Young-diagram inequalities for the SU(3) chain of linked three-pointed stars

For each n ∈ ℤ, the sites aₙ, bₙ, cₙ and dₙ have three states (colours), P swaps two sites, and

H = Σₙ [2 [P(aₙ, bₙ) + P(bₙ, cₙ) + P(bₙ, dₙ)] + P(dₙ, aₙ₊₁)].

Bound the ground-state energy per cell, e, in exact rationals.

Bounds and percentage ranges are rounded outwards (lower ends down, upper ends up), but values after ≈ are rounded to the nearest. The gap and percentages come from the printed bounds.

Averaged over n, let x = ⟨P(aₙ, bₙ) + P(bₙ, dₙ)⟩/2, y = ⟨P(bₙ, cₙ)⟩ and z = ⟨P(dₙ, aₙ₊₁)⟩, so that e = 4x + 2y + z. A block here is two groups of sites, with one coupling inside each and one between them. The sum P(A) of all swaps in a group equals Σ(column − row) over the boxes of its Young diagram, which has at most three rows and is written by row lengths. The swaps across are P(A; B) = P(A ∪ B) − P(A) − P(B), and α⊗β → γ gives the diagrams of A, B and A ∪ B. A block's lowest level, averaged over its images under the lattice's symmetries, is a linear inequality on the means, and a linear program combines these.

Single bonds give x ≥ −1, y ≥ −1 and z ≥ −1, so e ≥ −4 − 2 − 1 = −7. Such blocks of three gain nothing in x, y and z alone.

Blocks of four sites:
- P(a₁, c₁, d₁; b₁) is least for [21]⊗[1] → [211], at −2 − 0 = −2, so 2x + y ≥ −2 (the last optimum had −3).
Then e = 2(2x + y) + z ≥ −4 − 1 = −5. An optimal point is x = −1, y = 0, z = −1. Such blocks of five or six gain nothing in x, y and z alone.

Bring in the uncoupled p = ⟨P(aₙ, cₙ) + P(cₙ, dₙ)⟩/2, q = ⟨P(bₙ, aₙ₊₁) + P(dₙ, bₙ₊₁)⟩/2 and r = ⟨P(aₙ, dₙ)⟩, which must cancel in the end:
- 2P(a₁, c₁, a₂; b₁, d₁) + P(b₁, d₁) is least for [21]⊗[2] → [221], at 2(−2 − 0 − 1) + 1 = −5, tied with [3]⊗[11] → [311], so 3x + 2y + 2z + 2p + 2q + 2r ≥ −5.
- 3P(a₁, c₁, d₁; b₁) − P(a₁, c₁, d₁) is least for [21]⊗[1] → [211], at 3(−2 − 0) − 0 = −6, tied with [3]⊗[1] → [31], so 6x + 3y − 2p − r ≥ −6.
- 2P(d₁, b₂; a₂) − P(d₁, b₂) is least for [11]⊗[1] → [111], at 2(−3 + 1) − (−1) = −3, tied with [2]⊗[1] → [21], so 2x + 2z − q ≥ −3.
- P(b₁, d₁; c₁, a₂) is least for [11]⊗[2] → [211], at −2 + 1 − 1 = −2, tied with [2]⊗[11] → [211] and [2]⊗[2] → [22], so y + z + p + q ≥ −2.
Then e = (25/24)(2x + y) + (1/12)(3x + 2y + 2z + 2p + 2q + 2r) + (1/6)(6x + 3y − 2p − r) + (1/3)(2x + 2z − q) + (1/8)y + (1/6)(y + z + p + q) ≥ −25/12 − 5/12 − 1 − 1 − 1/8 − 1/3 = −119/24 ≈ −4.9583. An optimal point is x = −1/2, y = −1, z = −23/24, p = −1/8, q = 1/12, r = 1/4.

All two-group blocks of up to six among seven consecutive sites (ordered a₁, b₁, c₁, d₁, a₂, …), with 16 unknowns, give e ≥ −674/139 ≈ −4.8489 from 8 inequalities, a separate certificate that is not printed. The uncoupled p, q and r were picked with hindsight, by trying subsets of the means in this program's certificate.

From above, take products of antisymmetrized blocks. A swap is −1 inside one, and between blocks its mean is the chance of equal colours. Periods of 1, 2 and 3 cells were searched.
- Single sites, repeated every cell: give colour 1 to a₁, c₁, colour 2 to b₁ and colour 3 to d₁. Then x = 0, y = 0 and z = 0, so e ≤ 0.
- Pairs, repeated every cell: antisymmetrize a₁b₁ in colours {1, 2}; give colour 3 to c₁, d₁. Then x = (−1 + 0)/2 = −1/2, y = 0 and z = 0, so e ≤ −2.
- Up to three sites, repeated every two cells: antisymmetrize a₁b₁c₁ in a singlet, d₁a₂ in colours {1, 2} and b₂c₂d₂ in a singlet. Then x = (−2×1 + 2×1/3)/4 = −1/3, y = −1 and z = (−1 + 1/3)/2 = −1/3, so e ≤ −11/3 ≈ −3.6667.

Numerically, weighted clusters of 9 sites certify e ≥ −4.481 (0.6 s for the best cluster tried), and a matrix-product state of bond dimension 32 certifies e ≤ −4.360 (2 s). The gap between the rational bounds −674/139 (from all two-group blocks) and −11/3 is 1.18, about 18% of the best upper bound's depth below the infinite-temperature energy of 7/3. By the numerical bounds, the rational lower bound's own error is 31 to 42% of that gap.

The matrix-product state has x = −0.5237, y = −0.8696, z = −0.5260, p = −0.2030, q = 0.3429 and r = 0.5634 (uncertified). Its excess over −119/24 is the sum of each inequality's slack times its multiplier:

inequality | slack | multiplier | product
2x + y ≥ −2 | 0.0830 | 25/24 | 0.0865
3x + 2y + 2z + 2p + 2q + 2r ≥ −5 | 2.0443 | 1/12 | 0.1704
6x + 3y − 2p − r ≥ −6 | 0.0916 | 1/6 | 0.0153
2x + 2z − q ≥ −3 | 0.5577 | 1/3 | 0.1859
y ≥ −1 | 0.1304 | 1/8 | 0.0163
y + z + p + q ≥ −2 | 0.7443 | 1/6 | 0.1241

These products, from the rounded means, add up to 0.5985.